Glauber dynamics of the Ising ferromagnet on the square–octagon lattice

Every site of the square–octagon lattice (each site has 2 square bonds and 1 linking bond) has a spin + or −. A configuration's weight has a factor 3 per square bond with equal spins and 6/5 per linking bond with equal spins. At rate 1 each site is redrawn given the rest. Bound the generator's least nonzero decay rate Δ, for all large periodic systems whose sides are multiples of 6 cells.

All bounds and ranges are rounded outwards (lower limits down, upper ones up). The percentage width comes from the printed bounds.

Dobrushin's bound. A one-site difference between two coupled copies heals at rate 1. It spreads to a neighbour no faster than its influence, the total variation by which it changes that neighbour's law. So Δ ≥ 1 − Σ influence. Throughout, outside neighbours are treated as independent, even if shared or adjacent, which only adds cases. A site's law, as one neighbour (the partner) changes, with one row for each value of its odds:
other neighbours | odds +:− without the partner | P(+) if the partner is +, − | influence
square bond:
square +, linking + | 18:5 | 54/59, 6/11 | 240/649
square +, linking − | 5:2 | 15/17, 5/11 | 80/187
square −, linking + | 2:5 | 6/11, 2/17 | 80/187
square −, linking − | 5:18 | 5/11, 5/59 | 240/649
linking bond:
square ++ | 9:1 | 54/59, 15/17 | 33/1003
square +− | 1:1 | 6/11, 5/11 | 1/11
square −− | 1:9 | 2/17, 5/59 | 33/1003
Here 1 − (2·80/187 + 1·1/11) gives Δ ≥ 10/187.

Pairs. Minus the generator is a sum H of projectors hₓ = 1 − (conditional average over site x), which commute unless adjacent, so H² ≥ H + Σ{h,h′} over bonds. Also {h,h′} ≥ −c(h + h′), with c the two sites' maximal correlation given the rest. The largest distinct values:
bond | their odds without each other | joint weights | c²
square | 5:2, 5:2 | [[75,10], [10,12]] | 800²/(85·22·85·22) = 6400/34969
linking | 1:1, 1:1 | [[6,5], [5,6]] | 11²/(11·11·11·11) = 1/121
So the largest c on each bond equals the largest influence, and this gains nothing on Dobrushin.

The coefficient of h may depend on the other sites, which h leaves alone. An exact check shows {h,h′} + ah + a′h′ ≥ 0 with these a, listed by the site's odds without its partner, for partner +, −:
square bond: 18:5 → 0.401, 0.365; 5:2 → 0.428, 0.428; 5:18 → 0.365, 0.401; 2:5 → 0.428, 0.428
linking bond: 9:1 → 0.082, 0.029; 1:1 → 0.091, 0.091; 1:9 → 0.029, 0.082
Over its bonds, a site's a add up to 2·0.401 + 0.082 = 0.884 amid square ++, linking +; 0.365 + 0.428 + 0.091 = 0.884 amid square +−, linking +; 2·0.428 + 0.029 = 0.885 amid square ++, linking −; 0.428 + 0.365 + 0.091 = 0.884 amid square +−, linking −; 2·0.428 + 0.029 = 0.885 amid square −−, linking +; 2·0.401 + 0.082 = 0.884 amid square −−, linking −. The largest possible sum is 0.885, so Δ ≥ 0.115.

Clusters. A semidefinite program shares the products in H² among the bonds and the connected sets of k sites, so that each set's Σb{h,h′} + Σah is ≥ 0 for every boundary. Then Δ ≥ 1 − Σa, summed over the sets that contain a site.
k | shapes | boundary cases | Δ ≥ (each a constant) | Δ ≥ (each a depends on the neighbours) | unknowns in the latter | seconds
2 | 2 | 16 | 0.0534 | 0.116 | 14 | 0.03
3 | 2 | 60 | 0.0965 | 0.130 | 55 | 0.1
4 | 5 | 157 | 0.130 | 0.148 | 120 | 1
5 | 6 | 452 | 0.136 | 0.1505 | 254 | 25
Without the positive products of non-neighbours, k = 5 gives 0.144.

Upper bound. Δ ≤ ⟨H²⟩/⟨H⟩ for any test function. Take Σεₓuₓ, with u = 1, −1 on +, − and ε of one sign. With dₓ = hₓuₓ, the ratio is 1 + 2Σ_bonds Re(ε*ε′)⟨dd′⟩/Σ_sites |ε|²⟨d²⟩. Each average lies between its extremes over all boundary conditions of a surrounding patch:
patch | ⟨d²⟩ | ⟨dd′⟩ square | ⟨dd′⟩ linking | Δ ≤
6 sites (0.02 s) | 0.514 to 0.533 | −0.214 to −0.203 | −0.0449 to −0.0228 | 0.196
10 sites (0.03 s) | 0.522 to 0.529 | −0.212 to −0.205 | −0.0256 to −0.025 | 0.178
14 sites (0.06 s) | 0.523 to 0.528 | −0.21 to −0.208 | −0.0256 to −0.0251 | 0.165
20 sites (1 s) | 0.525 to 0.527 | −0.2098 to −0.2087 | −0.0255 to −0.0252 | 0.1602
Per cell, the last is 1 + (−8·0.2087 − 4·0.0252)/(4·0.527). So 0.1505 ≤ Δ ≤ 0.1602, a width of 6.1% of the upper bound.